The ground-state spin of Cu₁₅ as a tube of 5 stacked triangles

All 15 sites are Cu²⁺ (s = 1/2). H = Σ J Sᵢ·Sⱼ over 27 bonds (model values, cm⁻¹):
J = 20 on 1–2, 1–3, 1–4, 2–3, 2–5, 3–6, 4–5, 4–6, 4–7, 5–6, 5–8, 6–9, 7–8, 7–9, 7–10, 8–9, 8–11, 9–12, 10–11, 10–12, 10–13, 11–12, 11–14, 12–15, 13–14, 13–15, 14–15
Without diagonalizing, which total spin from 1/2 to 15/2 has the least energy E(S)? M is the total Sᶻ.

Bounds are rounded outwards (lower ones down, upper ones up). Differences and the percentage come from the printed bounds.

Lieb–Mattis fails on the loop 1–2–3–1, with its 3 antiferromagnetic bonds. A best collinear state turns 2, 4, 6, 8, 10, 12, 14 down and frustrates 1–3, 4–6, 7–9, 10–12, 13–15, for an energy −135 + 2×25 = −85 and |M| = 1/2. A matrix-product state certifies E(1/2) ≤ −157.92. Any sector with a lower bound above that is out.

Split H − 50M into solvable pieces, whose minima add up to a lower bound. S(A) sums the spins on the sites A, and a ⊗ b → c gives the sizes of two spins and of their sum. M′ is a piece's own M:
  20 S₁·S₄ − 20M′ is least at 1/2 ⊗ 1/2 → 0: 20×(−0.75) − 20×0 = −15; likewise S₂·S₅, S₃·S₆, S₁₀·S₁₃, S₁₁·S₁₄ and S₁₂·S₁₅
  20 S₄·S₇ − 20M′ is least at 1/2 ⊗ 1/2 → 0: 20×(−0.75) − 20×0 = −15; likewise S₅·S₈, S₆·S₉, S₇·S₁₀, S₈·S₁₁ and S₉·S₁₂
  10 S(1,2,3)² − 30M′ is least at spin 1/2: 10×0.75 − 30×(1/2) = −7.5; likewise S(13,14,15)²
  10 S(4,5,6)² − 10M′ is least at spin 1/2: 10×0.75 − 10×(1/2) = 2.5; likewise S(10,11,12)²
  10 S(7,8,9)² − 10M′ is least at spin 1/2: 10×0.75 − 10×(1/2) = 2.5
The pieces' fields total 30 + 20 = 50 on 1, 2, 3, 13, 14, 15; 2×20 + 10 = 50 on 4…12. Subtract the squares' s(s+1) terms, 112.5. The sum is −6×15 − 6×15 − 2×7.5 + 2×2.5 + 2.5 − 112.5 = −300, so at M = S, E(S) ≥ −300 + 50S. That reaches −157.92 at S ≈ 2.84, and excludes S ≥ 7/2.

A moment bound minimizes ⟨H⟩ requiring only ⟨O†O⟩ ≥ 0 for spin polynomials O of a given degree (at degree 3, scalars and vectors on connected sites), and that S² acts as S(S+1) in the moments used. Optimality adds two facts about a sector's lowest state: ⟨[H, Sᵢ·Sⱼ×Sₖ]⟩ = 0, and ⟨[O, [H, O]]⟩ ≥ 0 for O = Σ c Sᵢ·Sⱼ. Certified bounds on E(S) (costs are for S = 1/2), with a dash where one wasn't run:
S | multiplets | degree 1 (15 moments, <0.1 s) ≥ | degree 2 (401, 0.4 s) ≥ | + optimality (401, 0.6 s) ≥ | + degree 3 (1547, 4 s) ≥ | trial ≤
1/2 | 1430 | −289.53 | −164.18 | −163.04 | −159.32 | −157.92
3/2 | 2002 | −277.60 | −152.65 | −150.97 | −146.75 | −143.79
5/2 | 1638 | −257.70 | −128.71 | – | – | –
The spins not listed are already excluded.

Degree 1 removes none; degree 2 removes S = 3/2 and 5/2. E(1/2) is enclosed to 1.4 cm⁻¹ (0.89% of 157.92). So the ground state has S = 1/2, as the collinear state suggests. The lowest level of another spin lies between −146.75 + 157.92 = 11.17 and −143.79 + 159.32 = 15.53 cm⁻¹ higher.

Uncertified, symmetrized ⟨Sᵢ·Sⱼ⟩ at S = 1/2 in the last relaxation (trial state in brackets), for one bond of each symmetry class: −0.21 (−0.21) on 1–2, −0.49 (−0.49) on 1–4, −0.18 (−0.18) on 4–5, −0.34 (−0.34) on 4–7, −0.20 (−0.19) on 7–8.